Two protons and three neutrons in the 0f7/2 shell with pairing and a hexadecapole force: bounds on the lowest I = 9/2, T = 1/2 level

Two protons and three neutrons occupy one j = 7/2 orbit, a finite basis of 16 states, as in the simplest model of ⁴⁵Ti on a ⁴⁰Ca core. In MeV,
H = −3 n₀ − 0.37 n₁ + 0.33 n₂ + 0.44 n₃ − 0.11 n₄ − 0.45 n₅ + 0.33 n₆ − 0.07 n₇,
where n_J counts the pairs of angular momentum J = 0, …, 7 (isospin 1 for even J, 0 for odd). The pair energies are those of a hexadecapole–hexadecapole attraction, rounded, with a further 2 MeV of attraction for J = 0. Bound E, the lowest of the ten levels with total spin I = 9/2 and isospin T = 1/2.

Bounds are rounded outwards (lower ones down, upper ones up), and the certificate's collected terms down. Gaps and percentages come from the printed numbers.

⟨H⟩ depends only on the mean n_J ≥ 0, so minimizing it under any conditions that every state obeys bounds E from below. There are 5·4/2 = 10 pairs, so E ≥ 10·(−3) = −30. Written as a sum over pairs, T² fixes Y = n₀ + n₂ + n₄ + n₆ at T(T + 1)/2 + 3·5·3/8 = 6. Likewise I² fixes X = 2 n₁ + 6 n₂ + 12 n₃ + 20 n₄ + 30 n₅ + 42 n₆ + 56 n₇ at I(I + 1) + 5·3·j(j + 1) = 99/4 + 945/4 = 261. These sum rules give −15.35, at n₀ = 215/42, n₆ = 37/42 and n₇ = 4.

The square of the rank-k multipole operator (k = 2, …, 7) can't be negative. Recoupled into pairs, it is G_k = 5 + 2 Σ R_k(J) n_J ≥ 0, with R_k(J) = −8(−1)^J{7/2 7/2 J; 7/2 7/2 k} (a 6j symbol). The isovector one (k ≥ 1) is G′_k = 15 + 2 (Σ_(J even) − 3 Σ_(J odd)) R_k(J) n_J ≥ 0. The SO(5) quasi-spin Casimir gives n₀ = [(5 − v)(17 − v)/4 + t(t + 1) − 3/4]/8 at seniority v and reduced isospin t. State counting allows (v, t) = (3, 3/2), (3, 1/2) and (5, 1/2), with n₀ = 5/4, 7/8 and 0, so n₀ ≤ 5/4.

Of these 14 inequalities the minimum violates six. Each step imposes the violated one that raises the bound most. Only the closest runners-up are named, and bounds come from the unrounded minima.
1. Imposing n₀ ≤ 5/4 gives E ≥ −5.41, at n₀ = 5/4, n₄ = 19/4, n₅ = 29/13 and n₇ = 23/13. In its place, G₇ (which was −5.2) would give −10.29, G₅ (which was −5.3) would give −10.31 and G′₁ (which was −13) would give −11.96.
2. G₅ = 5 − (6006 n₀ + 286 n₁ − 3146 n₂ + 78 n₃ + 2678 n₄ − 2178 n₅ + 742 n₆ − 98 n₇)/3003 is −0.0603 there. Imposing G₅ ≥ 0 gives E ≥ −5.40, at n₀ = 5/4, n₄ ≈ 4.70, n₅ ≈ 2.27, n₆ ≈ 0.0490 and n₇ ≈ 1.73.
Now all 14 hold. For a certificate, subtract the conditions with rounded multipliers, collect terms, and give all 10 pairs the lowest coefficient:
H ≥ H − 2.44 (5/4 − n₀) − 0.0963 G₅ − 0.667 (Y − 6) − 0.0172 (X − 261)
≥ 4.9597 − 1.0344 n₀ − 0.3953 n₁ − 0.5411 n₂ + 0.2361 n₃ − 1.0352 n₄ − 1.0359 n₅ − 1.0357 n₆ − 1.0364 n₇
≥ 4.9597 − 10·1.0364 ≥ −5.41. The unrounded certificate, which isn't printed, proves the stronger −5.40.
Leaving out one group at a time, the linear program falls to −8.36 without seniority and to −5.41 without the odd-rank G_k, and can spare the G′_k or the even-rank G_k.

Trial states in this sector bound E from above. One of greatest G₂, with n_J ≈ 0.64, 0.61, 2.51, 0.74, 1.27, 0.16, 1.57, 2.49, gives E ≤ −0.84. The best I = 9/2, T = 1/2 vector in 86 determinants (10 ms), with n_J ≈ 1.20, 0.45, 0.54, 0.30, 2.83, 1.74, 1.43, 1.51, gives E ≤ −4.18. The best vector's excess of 1.23 MeV over −5.41 comes from the certificate's terms (multiplier times value in the unrounded state), led by 1.2725·0.304 for n₃ (31%), 0.6411·0.449 for n₁ (23%), 0.4953·0.540 for n₂ (22%), 0.0963·1.55 for G₅ (12%) and 2.44·0.0476 for (5/4 − n₀) (9%). The other 3% is rounding and smaller terms.

For O of the form a†a†a† (T1) or a†a†a (T2), the three-body terms of O†O + OO† ≥ 0 cancel, which leaves 37 matrix conditions on the n_J, of size ≤ 8. Step 2 violates eight, above all T2 at rank 11/2 and isospin 1/2. That one implies −74 n₀ + 48 n₁ + 136 n₂ + 38 n₃ − 45 n₄ + 53 n₅ + 15 n₆ + 43 n₇ ≥ 0, where step 2 has −109, and this cut alone gives −5.21. With all 37, a minimum (uncertified) has n_J ≈ 1.25, 0.27, 0.21, 0.00, 3.18, 2.71, 1.36, 1.02.
conditions | E ≥ | gap | time
sum rules | −15.35 | 269% | <1 ms
linear program | −5.40 | 29% | <1 ms
+ T1 | −5.40 | 29% | 10 ms
+ T2 | −4.98 | 19% | 30 ms
Gaps to the upper bound are shares of the 4.15 MeV of binding below −0.03, the mean energy of all T = 1/2 states. So −4.98 ≤ E ≤ −4.18 MeV, with the lower bound from the T2 row, whose own certificate isn't printed.

Nearby spins have these numbers of levels, two lower bounds and upper bound.
I | levels | linear program | + T1, T2 | E ≤
1/2 | 3 | −4.78 | −4.26 | −2.30
3/2 | 6 | −5.71 | −5.22 | −4.42
5/2 | 8 | −5.64 | −5.16 | −3.11
7/2 | 10 | −7.38 | −6.92 | −5.92
9/2 | 10 | −5.40 | −4.98 | −4.18
11/2 | 10 | −5.21 | −4.85 | −3.30
13/2 | 9 | −4.05 | −3.72 | −2.70
15/2 | 8 | −4.71 | −4.45 | −3.44
The lowest T = 1/2 level lies at or below −5.92. Run on all 14 possible spins, listed or not, the linear program proves that it has I = 7/2, the least bound among the rest being −5.71 at I = 3/2.